A particle in a polyiamond of 34 triangles

·· ▼A ▲B ·· ·· ·· ▲C ·· ·· ··
▼D ▲E ▼F ▲G ▼H ▲I ▼J ▲K ·· ··
▲L ▼M ▲N ▼O ▲P ▼Q ▲R ▼S ▲T ··
·· ·· ▼U ▲V ▼W ▲X ▼Y ▲Z ▼a ▲b
·· ·· ·· ▼c ▲d ▼e ▲f ▼g ·· ▼h

These equilateral triangles of side 1 are joined along their common edges. Bound the lowest eigenvalue λ₁ of the continuum −∇² with hard walls. Then enclose the next levels.

Bounds are rounded outwards (lower ones down, upper ones up), and the tabulated levels μ are rounded down. Gaps and ratios come from the printed bounds.

The area is 17√3/2, so Faber–Krahn gives λ₁ ≥ 1.234. Along the three lattice directions, chord lengths ℓ are at most (5, 5, 4) in P; (5, 4, 4) in Q, R, S, W and X; (4, 4, 4) in I, J, K, V and Y. Each chord costs at least π²/ℓ², |∇ψ|² is 2/3 of the three squared derivatives' sum, and no triangle, listed or not, has a smaller Σ1/ℓ² than the first, so λ₁ ≥ (2π²/3)(1/25 + 1/25 + 1/16) ≥ 0.9376.

Crouzeix–Raviart functions are linear on each triangle and match only at edge midpoints. Their lowest level μ obeys μu = 16u − 4s, where s sums u over the other edges of an edge's two triangles. By Collatz–Wielandt, the largest s/u for any positive u on the 41 inner edges bounds μ from below:

edge | u | s | s/u ≤
AB | 7 | 24 | 3.429
BF | 24 | 7 + 33 + 46 = 86 | 3.584
CJ | 21 | 47 + 29 = 76 | 3.620
DE | 18 | 33 + 32 = 65 | 3.612
EF | 33 | 24 + 18 + 32 + 46 = 120 | 3.637
EM | 32 | 18 + 33 + 21 + 44 = 116 | 3.625
FG | 46 | 24 + 33 + 43 + 66 = 166 | 3.609
GH | 43 | 46 + 66 + 45 = 157 | 3.652
GO | 66 | 46 + 43 + 65 + 86 = 240 | 3.637
HI | 45 | 43 + 47 + 74 = 164 | 3.645
IJ | 47 | 21 + 45 + 74 + 29 = 169 | 3.596
IQ | 74 | 45 + 47 + 92 + 86 = 270 | 3.649
JK | 29 | 21 + 47 + 36 = 104 | 3.587
KS | 36 | 29 + 65 + 35 = 129 | 3.584
LM | 21 | 32 + 44 = 76 | 3.620
MN | 44 | 32 + 21 + 65 + 41 = 159 | 3.614
NO | 65 | 66 + 44 + 41 + 86 = 237 | 3.647
NU | 41 | 44 + 65 + 39 = 148 | 3.610
OP | 86 | 66 + 65 + 92 + 90 = 313 | 3.640
PQ | 92 | 74 + 86 + 90 + 86 = 336 | 3.653
PW | 90 | 86 + 92 + 67 + 81 = 326 | 3.623
QR | 86 | 74 + 92 + 65 + 80 = 311 | 3.617
RS | 65 | 36 + 86 + 80 + 35 = 237 | 3.647
RY | 80 | 86 + 65 + 78 + 63 = 292 | 3.650
ST | 35 | 36 + 65 + 26 = 127 | 3.629
Ta | 26 | 35 + 39 + 20 = 94 | 3.616
UV | 39 | 41 + 67 + 34 = 142 | 3.642
VW | 67 | 90 + 39 + 34 + 81 = 244 | 3.642
Vc | 34 | 39 + 67 + 18 = 124 | 3.648
WX | 81 | 90 + 67 + 78 + 60 = 295 | 3.642
XY | 78 | 80 + 81 + 60 + 63 = 284 | 3.642
Xe | 60 | 81 + 78 + 30 + 30 = 219 | 3.650
YZ | 63 | 80 + 78 + 39 + 33 = 230 | 3.651
Za | 39 | 26 + 63 + 33 + 20 = 142 | 3.642
Zg | 33 | 63 + 39 + 18 = 120 | 3.637
ab | 20 | 26 + 39 + 6 = 71 | 3.550
bh | 6 | 20 | 3.334
cd | 18 | 34 + 30 = 64 | 3.556
de | 30 | 60 + 18 + 30 = 108 | 3.600
ef | 30 | 60 + 30 + 18 = 108 | 3.600
fg | 18 | 33 + 30 = 63 | 3.500

So μ ≥ 16 − 4×84/23 = 32/23, from PQ. Liu's bound 1/λ₁ ≤ 1/μ + (0.1893h)² allows for what such functions miss on triangles of side h. With h = 1 it gives λ₁ ≥ 1.325. From above, take a continuous piecewise linear ψ with these values on the lattice with h = 1/2, where dots lie on the wall:

     ·   ·   ·               ·
       ·   0   ·           ·   ·
 ·   ·   ·   2   ·   ·   ·   2   ·
   ·   1   4   6   7   8   7   5   ·
     ·   4   8  11  13  13  11   6   ·
   ·   2   6  11  15  17  16  12   6   ·
 ·   ·   ·   7  13  17  18  16  11   5   ·
           ·   7  13  16  15  12   7   2   ·
             ·   7  11  12  10   6   ·   0   ·
               ·   4   6   6   4   ·   ·   ·
                 ·   ·   ·   ·   ·       ·

With Σψ² = 4738 and Σψψ′ = 12811 over neighbouring pairs, λ₁ ≤ 32(14214 − 12811)/(14214 + 12811) ≤ 1.662. On finer meshes, the same two methods give:

h | edges | μ | lower | upper | gap/upper | time
1/2 | 184 | 1.540 | 1.519 | 1.651 | 8.0% | 10 ms
1/4 | 776 | 1.5679 | 1.562 | 1.604 | 2.6% | 20 ms
1/8 | 3184 | 1.577 | 1.575 | 1.590 | 0.94% | 60 ms
1/16 | 12896 | 1.58066 | 1.5803 | 1.5851 | 0.30% | 1.2 s (also bounding λ₂ to λ₉)

The finest mesh also proves λ₂ ≥ ρ = 3.4. For a normalized trial state u of energy Λ < ρ and a field σ with div σ = −Λu, let η² = ∫|σ − ∇u|². Lehmann–Goerisch gives 1/λ₁ ≤ 1/Λ + ρη²/(Λ²(ρ − Λ)).

degree | triangles | η² | lower | upper Λ | gap/upper | time
2 | 136 | 0.0076 | 1.574 | 1.589 | 0.94% | 20 ms
4 | 136 | 0.00164 | 1.5806 | 1.5837 | 0.20% | 20 ms
2 | 256, graded | 0.00126 | 1.5814 | 1.5838 | 0.15% | 30 ms
4 | 376, graded | 8.2×10⁻⁶ | 1.582640 | 1.582656 | 0.0010% | 60 ms

With λ₆ ≥ 8.1 and five trial states of degree 4, the matrix form of the same bound gives:

level | Liu, h = 1/16 | lower | upper | upper over λ₁'s
2 | 3.403 | 3.41425 | 3.41439 | 2.16
3 | 4.353 | 4.35931 | 4.35934 | 2.75
4 | 5.556 | 5.58093 | 5.58149 | 3.53
5 | 7.555 | 7.5757 | 7.5771 | 4.79